Barta's bound for the XXZ model on a 17-site fragment of the kagome lattice

For 17 spins 1/2, H = Σ (−SᵢˣSⱼˣ − SᵢʸSⱼʸ + 2 SᵢᶻSⱼᶻ) over 24 bonds: the path 7–8–…–11, 1–2, 1–5, 2–3, 2–5, 3–6, 4–7, 4–8, 5–9, 5–10, 6–11, 7–12, 8–13, 9–13, 10–14, 11–14, 12–15, 13–16, 13–17, 15–16, 16–17. Bound the lowest energy E with total Sᶻ = 1/2, and the step from E to the lowest energy with Sᶻ = 3/2.

Bounds are rounded outwards (lower ones down, upper ones up) unless marked “about”, and the stars' minima are rounded down. Errors and the step's range come from the printed bounds.

Every exchange element is −1/2, though the graph has odd loops, so E ≥ min Hψ/ψ for any ψ > 0 on the 24,310 configurations with 8 spins down. If a counts antiparallel bonds, ψ = 1 has Hψ/ψ = 12 − 1.5a. As a is at most 18 and averages 24×2×8×9/(17×16) = 216/17, −15 ≤ E ≤ −7.058.

Take ψ = tᵃ with t = 1.47. Exchanging an antiparallel bond's spins adds −½t^(the change in a) to the diagonal energy. The worst configuration at each a:
a | configurations | down spins of the worst | Hψ/ψ
18 | 144 | {1,3,4,10,11,12,13,16} | −6 − ½(6 + 8t⁻¹ + 4t⁻²) ≥ −12.647
17 | 740 | {1,3,7,8,10,11,13,16} | −5 − ½(2t + 6 + 6t⁻¹ + 3t⁻²) ≥ −12.205
16 | 1804 | {1,3,7,8,9,11,13,15} | −4 − ½(4t² + t + 1 + 7t⁻¹ + 2t⁻² + t⁻³) ≥ −12.558
15 | 2932 | {1,3,8,9,11,12,13,15} | −3 − ½(4t² + 4t + 1 + 4t⁻¹ + t⁻² + t⁻³) ≥ −12.512
14 | 3836 | {1,3,6,8,9,12,13,14} | −2 − ½(t³ + 4t² + 3t + 3 + 3t⁻¹) ≥ −12.636
13 | 4124 | {1,6,8,9,11,12,13,15} | −1 − ½(5t² + 7t + 1) ≥ −12.048
12 | 3647 | {3,4,5,6,9,10,12,15} | −½(t⁴ + t³ + 3t² + 5t + 1 + t⁻¹) ≥ −11.680
11 | 2820 | {1,3,6,7,8,9,12,13} | 1 − ½(t⁴ + 2t³ + 4t² + 2t + 1 + t⁻¹) ≥ −11.144
10 | 2034 | {2,3,6,7,8,9,12,13} | 2 − ½(t⁴ + 2t³ + 4t² + 3t) ≥ −10.039
9 | 1148 | {1,5,6,9,10,11,12,15} | 3 − ½(2t⁴ + 3t³ + 2t² + 2t) ≥ −10.066
8 | 695 | {2,3,4,5,7,8,9,10} | 4 − ½(2t⁴ + 2t³ + 3t² + t) ≥ −7.823
7 | 244 | {1,2,5,9,10,12,14,15} | 5 − ½(2t⁴ + 4t³ + t) ≥ −6.758
6 | 128 | {1,2,5,10,11,12,14,15} | 6 − ½(2t⁴ + 4t³) ≥ −5.023
5 | 4 | {1,2,3,5,6,9,10,14} | 7 − ½(2t⁴ + t + 2t⁻¹) ≥ 0.915
4 | 8 | {1,2,3,5,6,9,10,11} | 8 − ½(2t⁴ + t² + t) ≥ 1.515
2 | 2 | {1,2,3,5,6,10,11,14} | 10 − ½(2t⁴) ≥ 5.330
So E ≥ −12.647. Raising t worsens the row a = 14, and lowering it a = 18. Numerically, those values of a hold 4.6% and 24% of the true state's weight.

For comparison, a star of d bonds with Sᶻ = m has its lowest level at −Δ/4 − ½√((d+1)²/4 + (Δ² − 1)m²) if |m| ≤ (d − 1)/2, where Δ = 2 is the zz coupling. Its polarized states, at Δd/4, lie higher. H is half the sum of the stars of 2, 3 and 4 bonds around every site, with the minima −0.5 − ½√(1.5² + 3×0.5²), −0.5 − ½√(2² + 3×1²) and −0.5 − ½√(2.5² + 3×1.5²), so E ≥ ½(−8×1.367 − 4×1.823 − 5×2.303) = −14.8715.

The eigenvector certifies −11.03236 ≤ E ≤ −11.03235. Barta's and Rayleigh's bounds, each optimized, with parameters counted after symmetry and errors relative to that upper end:
  tᵃ (1 parameter): −12.644 (15%) and −10.693 (3.1%)
  a factor per bond and site (11 parameters): −11.864 (7.5%) and −10.847 (1.7%)
  + pairs at distance 2 (19 parameters, 0.2 s): −11.483 (4.1%) and −10.951 (0.74%)
  + all pairs (29 parameters, 0.8 s): −11.274 (2.2%) and −11.0253 (0.064%)
Rayleigh's best t is about 1.803, and at its unrounded value Barta's bound is about −21.4.

With 7 spins down, such functions give [−10.843, −10.497]. So by them alone the step lies between −10.843 + 11.0253 = 0.1823 and −10.497 + 11.274 = 0.777. That sector's eigenvector certifies [−10.51040, −10.51039], and the two eigenvectors narrow the difference to [0.52195, 0.52197].